An acceptor in a spherical valence band without spin–orbit coupling

The Luttinger parameters are γ₁ = 1 and γ₂ = γ₃ = 0.3. With spin-1 matrices J, in effective atomic units, H = 1.1p² − 0.9(p·J)² − 1/r. Enclose E, the second level with total angular momentum F = 1 and even parity, in the 3D continuum.

Bounds are rounded outwards (lower ones down, upper ones up), and each ε up to which W ≥ 0 is proved is rounded down. Gaps and percentages come from the printed numbers.

The bands' inverse masses are 0.4 and 2.2. The kinetic energy is ½p·Gp for a 9×9 matrix G, whose symmetric choice has eigenvalues −0.5 (×3), 1.3 (×5) and 4. The momenta commute, so 0.9iε_abc J_c can be added to G_ab for free, which makes them 0.4 (×8) and 5.8.

The kinetic energy is at least 0.2p², and the sector's second Coulomb level has n = 2, so E ≥ −1/(2·0.4·2²) ≥ −0.3125.

To prove E ≥ ε, show that H − ε has at most one negative eigenvalue. For a share t of the kinetic energy, write H − ε = [t(p² + λ²)/2 − 1/r] + W. The bracket is diagonal in the Sturmians, which are Coulomb functions with the common exponent λ and ⟨1/r⟩ = 1. Its entries are tλn − 1, with n = radial nodes + ℓ + 1, so only the first few are negative. W is a sum of squares ‖Xψ‖². Projecting each Xψ on a few Sturmians can only lower it, and leaves a finite matrix (Bazley–Fox).

Take t = 0.39, λ = 1.15 and ε = −0.2579, so that W = ½p·(G − 0.39)p + 0.0000125. Drop the last term, which is positive. Let c₁ to c₁₀ be ψ's coefficients on (nℓ) = 1s, 2s, 3s, 3d, 4s, 4d, 5s, 5d, 6s, 6d. The bracket is nonnegative on all others, and on these it gives
  −0.5515c₁² − 0.103c₂² + 0.3455c₃² + 0.3455c₄² + 0.794c₅² + 0.794c₆² + 1.2425c₇² + 1.2425c₈² + 1.691c₉² + 1.691c₁₀².
Projected on n ≤ 5, the term in p·(G − t)p adds
  0.3407(c₁ + (31√2/68)c₂ − (3√3/34)c₃ + 2.353c₄ − (4/17)c₅ + 1.281c₆ − (5√5/34)c₇ + 0.8557c₈ − (5√6/68)c₉ + 0.4192c₁₀)²
  + 0.4797(c₂ + (25√6/93)c₃ − 0.2896c₄ − (8√2/31)c₅ + 1.987c₆ − (5√10/31)c₇ + 1.327c₈ − (5√3/31)c₉ + 0.6503c₁₀)²
  + 0.5657(c₃ − (12√5/61)c₄ + (3√3/10)c₅ − 0.3232c₆ − (√15/5)c₇ + 2.016c₈ − (3√2/10)c₉ + 0.9875c₁₀)²
  + 0.05090(c₄ + 0.3921c₆ − 0.04314c₈ − 0.02114c₁₀)²
  + 0.5261(c₅ − (12√10/61)c₆ − (√6/3)c₉ + (8√210/61)c₁₀)²
  + 0.05735(c₆ + 0.4465c₈ − 0.05390c₁₀)²
  + 0.05701(c₈ + (√6/4)c₁₀)²
  + 0.03403(c₁₀)².
The sum has the diagonal −0.211, 0.518, 1.13, 2.43, 1.56, 3.57, 1.74, 4.70, 2.19, 4.46. Eliminating c₁₀ down to c₁ gives the pivots 4.46, 1.89, 4.02, 1.37, 3.14, 1.02, 2.20, 0.517, 0.030, −0.506. With only one negative pivot, E ≥ −0.2579.

Now every square is projected on n ≤ N + 1. The upper bound is Rayleigh–Ritz's on n ≤ N, with its own λ, and both are checked in interval arithmetic.
N | functions | λ | t | lower | upper | gap/binding | seconds, given λ
2 | 2 | 1.1 | 0.398 | −0.256 | −0.12 | 0.57 | 0.1
3 | 4 | 1.1 | 0.398 | −0.252 | −0.160 | 0.39 | 0.08
5 | 8 | 1.1 | 0.398 | −0.2424 | −0.2293 | 0.055 | 0.09
7 | 12 | 1.1 | 0.397 | −0.2404 | −0.2361 | 0.018 | 0.09
10 | 18 | 1.1 | 0.39 | −0.23942 | −0.23821 | 0.0051 | 0.1
14 | 26 | 1.1 | 0.39 | −0.23897 | −0.238561 | 0.0017 | 0.1
20 | 38 | 1.1 | 0.39 | −0.23877 | −0.238627 | 6.0e-4 | 0.1
28 | 54 | 1.1 | 0.39 | −0.238693 | −0.2386406 | 2.2e-4 | 0.1
40 | 78 | 1.1 | 0.39 | −0.238662 | −0.2386432 | 7.9e-5 | 0.2
56 | 110 | 1.1 | 0.39 | −0.2386508 | −0.2386437 | 3.0e-5 | 0.3
80 | 158 | 1.1 | 0.39 | −0.2386464 | −0.2386438 | 1.1e-5 | 0.6
The binding energy obeys 0.2386438 ≤ −E ≤ 0.2386464, and relative gaps use its lower end. The earlier lower bounds fall short of the best upper one by 31% (heaviest mass) and 8.1% (the worked projection).

At N = 80 and λ = 1.1, a small t leaves more Sturmians with tλn < 1, and a large t makes W ≥ 0 fail sooner:
t | 1/(tλ) | W ≥ 0 is proved up to ε = | lower
0.04 | 22.7 | −0.0242 | −0.23877
0.1 | 9.09 | −0.0605 | −0.238678
0.2 | 4.55 | −0.1210 | −0.238657
0.39 | 2.33 | −0.2360 | −0.2386464

The best Ritz function's moments (uncertified) are ⟨1/r⟩ ≈ 0.477, ⟨r⟩ ≈ 3.18 and ⟨p²⟩ ≈ 1.12. The weights of ℓ = 0 and 2 are 0.8810 and 0.1190.

Other levels, bounded the same way:
sector | level | lower | upper | level − E ≥ | ≤
F = 2, odd | 1 | −0.21772 | −0.21770 | 0.02092 | 0.02095
F = 3, even | 1 | −0.10045 | −0.10044 | 0.13819 | 0.13821
F = 1, even | 1 | −0.87089 | −0.87086 | −0.63225 | −0.63221

Varying a factor on γ₂ and γ₃:
factor | binding at least | at most
0.3 | 0.13427 | 0.13429
0.6 | 0.15997 | 0.15998
0.9 | 0.21091 | 0.21094
1 | 0.23864 | 0.23865